Magnetization steps of spins 1 on a ring of 8

All 8 sites have spin s = 1. H = Σ J Sᵢ·Sⱼ over 8 bonds:
J = 1 on 1–2, 1–8, 2–3, 3–4, 4–5, 5–6, 6–7, 7–8
Bound the lowest energy E(S) of each total spin. With M the total Sᶻ, which M are provably the ground state's in H − hM?

Bounds on E(S) are rounded outwards (lower ones down, upper ones up). Gaps, steps and percentages come from the printed numbers.

The polarized state has E(8) = 8×1 = 8. A magnon Σ uᵢS⁻ᵢ lowers this by ε if εuᵢ = Σⱼ J sⱼ(uᵢ − uⱼ). Here Σⱼ J sⱼ is 2 on every site, which leads to ε(ε − 2)²(ε − 4)(ε² − 4ε + 2)² = 0. The largest ε is 4. With each spin split into 2s spins 1/2, magnons are bosons whose hard cores and SᶻSᶻ repulsion (J > 0) only raise the energy, so E(8 − k) ≥ 8 − 4k, and ε is the saturation field. A mode with this ε has u = 1 on {1,3,5,7} and −1 on {2,4,6,8}.

For S = 3, split H − 2M into solvable pieces, whose minima add up to a lower bound. S(A) sums the spins on the sites A, and a ⊗ b → c gives the sizes of two spins and of their sum. M′ is a piece's own M:
  S₁·S₂ − M′ is least at 1 ⊗ 1 → 0: −2 − 1×0 = −2; likewise S₁·S₈, S₂·S₃, S₃·S₄, S₄·S₅, S₅·S₆, S₆·S₇ and S₇·S₈
The pieces' fields total 2×1 = 2 on every site. The sum is −8×2 = −16, so at M = S, E(S) ≥ −16 + 2S.

A moment bound minimizes ⟨H⟩ requiring only ⟨O†O⟩ ≥ 0 for spin polynomials O of a given degree (at degree 3, scalars and vectors on connected sites), and that S² acts as S(S+1) in the moments used. From degree 2 it also uses two facts about a sector's lowest state: ⟨[H, Sᵢ·Sⱼ×Sₖ]⟩ = 0, and ⟨[O, [H, O]]⟩ ≥ 0 for O = Σ c Sᵢ·Sⱼ. At S = 3 the sizes are 4 (<0.1 s), 42 (<0.1 s) and 91 (0.1 s) moments. Certified bounds on E(S), with the pieces retuned for each S:
S | multiplets | magnons ≥ | pieces ≥ | degree 1 ≥ | degree 2 ≥ | degree 3 ≥ | trial ≤
7 | 7 | 4.000 | 4.000 | −2.001 | 3.762 | 3.992 | 4.000
6 | 28 | 0.000 | 0.000 | −5.501 | 0.023 | 0.233 | 0.299
5 | 76 | −4.000 | −4.000 | −8.501 | −3.212 | −3.018 | −2.917
4 | 154 | −8.000 | −8.000 | −11.001 | −5.934 | −5.756 | −5.638
3 | 238 | −12.000 | −10.000 | −13.001 | −8.132 | −7.984 | −7.875
2 | 280 | −16.000 | −12.000 | −14.501 | −9.790 | −9.683 | −9.596
1 | 232 | −20.000 | −12.000 | −15.501 | −10.891 | −10.818 | −10.743
0 | 91 | −24.000 | −12.000 | −16.001 | −11.411 | −11.358 | −11.336

Relative to the spectrum's width, about 8 + 11.336 = 19.336, the worst gaps to the trial energies are 65% for magnons (at S = 0), 12% for pieces (at S = 2), 31% for degree 1 (at S = 7), 1.5% for degree 2 (at S = 4) and 0.61% for degree 3 (at S = 4).

M = S is lowest wherever its trial energy − hS is below the lower bound − hS′ of every other spin S′. That proves these steps below saturation:
  M = 0 between h = 0 and −10.818 + 11.336 = 0.518
  M = 1 between h = −10.743 + 11.358 = 0.615 and −9.683 + 10.743 = 1.06
  M = 2 between h = −9.596 + 10.818 = 1.222 and −7.984 + 9.596 = 1.612
  M = 3 between h = −7.875 + 9.683 = 1.808 and −5.756 + 7.875 = 2.119
  M = 4 between h = −5.638 + 7.984 = 2.346 and −3.018 + 5.638 = 2.62
  M = 5 between h = −2.917 + 5.756 = 2.839 and 0.233 + 2.917 = 3.15
  M = 6 between h = 0.299 + 3.018 = 3.317 and 4 − 0.299 = 3.701
  M = 7 between h = 4 − 0.233 = 3.767 and 8 − 4 = 4
The widest of these, at M = 0, spans 13% of the saturation field. The graph is bipartite, so Lieb–Mattis gives S = 0 at h = 0 without any numerics.